Temple's bound with a proved gap for a 12-site piece of the triangular lattice in the Hubbard model

The sites, with one orbital each, lie on a triangular grid:

 1   2   3   4
   5   6   7   8
 9  10      11
          12

The 20 nearest-neighbour bonds are 1–2–3–4, 5–6–7–8, 9–10, 11–12, 1–5, 2–5, 2–6, 3–6, 3–7, 4–7, 4–8, 5–9, 5–10, 6–10, 7–11 and 8–11. The Hamiltonian is H = −t Σ hᵢⱼ + U Σ nᵢ↑nᵢ↓, where hᵢⱼ = Σσ (c†ᵢσ cⱼσ + h.c.) hops along a bond. Here t = 1 and U = 3, so energies are in units of t.

With six electrons and total spin 0, this finite lattice model has 15,730 multiplets, with energies E₀ ≤ E₁ ≤ …. We bound E₀ from both sides, using only products of the Hamiltonian with vectors.

Bounds are rounded outwards: lower ones (including Temple's ρ) down, and upper ones (the mean energies) up. Differences and percentages come from the printed numbers.

Temple's inequality says that a state with mean energy m and variance σ² gives E₀ ≥ m − σ²/(ρ − m), provided that m < ρ ≤ E₁. It follows from ⟨(H − E₀)(H − ρ)⟩ ≥ 0. A Ritz value for E₁ is an upper bound, so it can't serve as ρ. But the repulsion is positive, so no level Eⱼ falls as U grows, and at U = 0 all are known. The one-electron levels are −3.841566, −2.742357, −1.336518, −0.909633, −0.413508, 0.261407, 0.824138, 1, 1.360825, 1.667207, 1.943127 and 2.186879. Listing their occupations from the lowest up, the free singlets begin:

level | occupations | energy
E₀ | 222 | −15.840882
E₁ | 2211 | −15.413997
E₂ | 2202 | −14.987112
E₃ | 22101 | −14.917872
E₄ | 22011 | −14.490987
E₅ | 221001 | −14.242957
E₆ | 2121 | −14.008158
E₇ | 22002 | −13.994862
E₈ | 220101 | −13.816072
E₉ | 2210001 | −13.680226
E₁₀ | 2112 | −13.581273
E₁₁ | 21201 | −13.512033
E₁₂ | 22100001 | −13.504364
E₁₃ | 220011 | −13.319947
E₁₄ | 2201001 | −13.253341
E₁₅ | 221000001 | −13.143539
E₁₆–E₁₇ | 21111 | −13.085148
E₁₈ | 22010001 | −13.077479
E₁₉ | 1221 | −12.908949

The free E₁ gives ρ = −15.414, but at U = 3 the best trial state has m = −14.062187, which is above it. So start from E₁₉ ≥ −12.909 and raise U in steps, with the start and the steps planned from the numerical low spectrum up to the final U. Eⱼ ≥ x means that at most j levels lie below x, so finding i of them in a window under x leaves at most j − i below the window, there and at all larger U. Residuals verify each value to 10⁻⁴ (2.3 s in all, without the planning).

U | known | eigenvalues found below that | conclusion
0.15 | E₁₉ ≥ −12.909 | −12.9431, −12.9536, −12.9686, −13.0061, −13.1319, −13.1865 | E₁₃ ≥ −13.187
0.4 | E₁₃ ≥ −13.187 | −13.1935, −13.2018, −13.2731, −13.3338 | E₉ ≥ −13.334
0.65 | E₉ ≥ −13.334 | −13.3506, −13.4923, −13.5196 | E₆ ≥ −13.520
0.9 | E₆ ≥ −13.520 | −13.5568 | E₅ ≥ −13.557
1.25 | E₅ ≥ −13.557 | −13.5692 | E₄ ≥ −13.570
2 | E₄ ≥ −13.570 | −13.5841 | E₃ ≥ −13.585
2.3 | E₃ ≥ −13.585 | −13.62393 | E₂ ≥ −13.625
2.9 | E₂ ≥ −13.625 | −13.6397 | E₁ ≥ −13.640

So ρ = −13.640 is valid at U = 3, whereas such a chain from E₁₅ or E₁₆ is estimated to end near −14.02 or −14.18. The trial states are Lanczos vectors grown from the free ground singlet, which has Σ⟨nᵢ↑nᵢ↓⟩ = 0.0091 + 0.0783 + 0.1076 + 0.0382 + 0.1087 + 0.0532 + 0.0915 + 0.0650 + 0.0703 + 0.0793 + 0.1020 + 0.0138 = 0.8170, and so m ≈ −15.840882 + 3×0.8170. The tridiagonal matrix begins with −13.39, −5.00, −1.51, −0.74, 1.24 on its diagonal and 2.18, 3.59, 6.44, 7.23 beside it. Lehmann's bound is Temple's for the vector of the same Krylov space that makes it highest. Widths are shares of the 0.672 that m gains in all.

Lanczos steps | m ≥ E₀ | σ² | ρ − m | Temple | width | Lehmann | width
0 | −13.390 | 4.76 | −0.250 | no bound | – | no bound | –
1 | −13.923 | 0.726 | 0.283 | −16.49 | 382% | −16.23 | 343%
2 | −13.988 | 0.238 | 0.348 | −14.68 | 103% | −14.50 | 76%
3 | −14.013 | 0.134 | 0.373 | −14.38 | 55% | −14.22 | 31%
4 | −14.027 | 0.107 | 0.387 | −14.31 | 42% | −14.14 | 17%
6 | −14.048 | 0.0543 | 0.408 | −14.19 | 21% | −14.088 | 6.0%
8 | −14.0584 | 0.0200 | 0.4184 | −14.107 | 7.2% | −14.073 | 2.2%
10 | −14.0612 | 0.00468 | 0.4212 | −14.073 | 1.8% | −14.0656 | 0.65%
12 | −14.06199 | 0.00112 | 0.42199 | −14.0647 | 0.40% | −14.0632 | 0.18%
15 | −14.062169 | 0.000099 | 0.422169 | −14.06241 | 0.036% | −14.06229 | 0.018%
20 | −14.062187 | 0.0000064 | 0.422187 | −14.062203 | 0.0024% | −14.062193 | 0.00089%

Taking E₀ ≈ −14.062187, after four steps the upper bound is off by 0.035 and Temple's by 0.25. The inequality allows the admixed states to sit at ρ, 0.422 above E₀, while their typical excitation energy σ²/(m − E₀) is 0.107/0.035 ≈ 3.1. The numerical E₁ ≈ −13.597 in place of ρ would narrow Temple's last bracket by a factor of 1.10. Temple's last bound is −14.062203, and Lehmann's best gives −14.062193 ≤ E₀ ≤ −14.062187. This singlet is nondegenerate, with the next at least 0.422187 higher.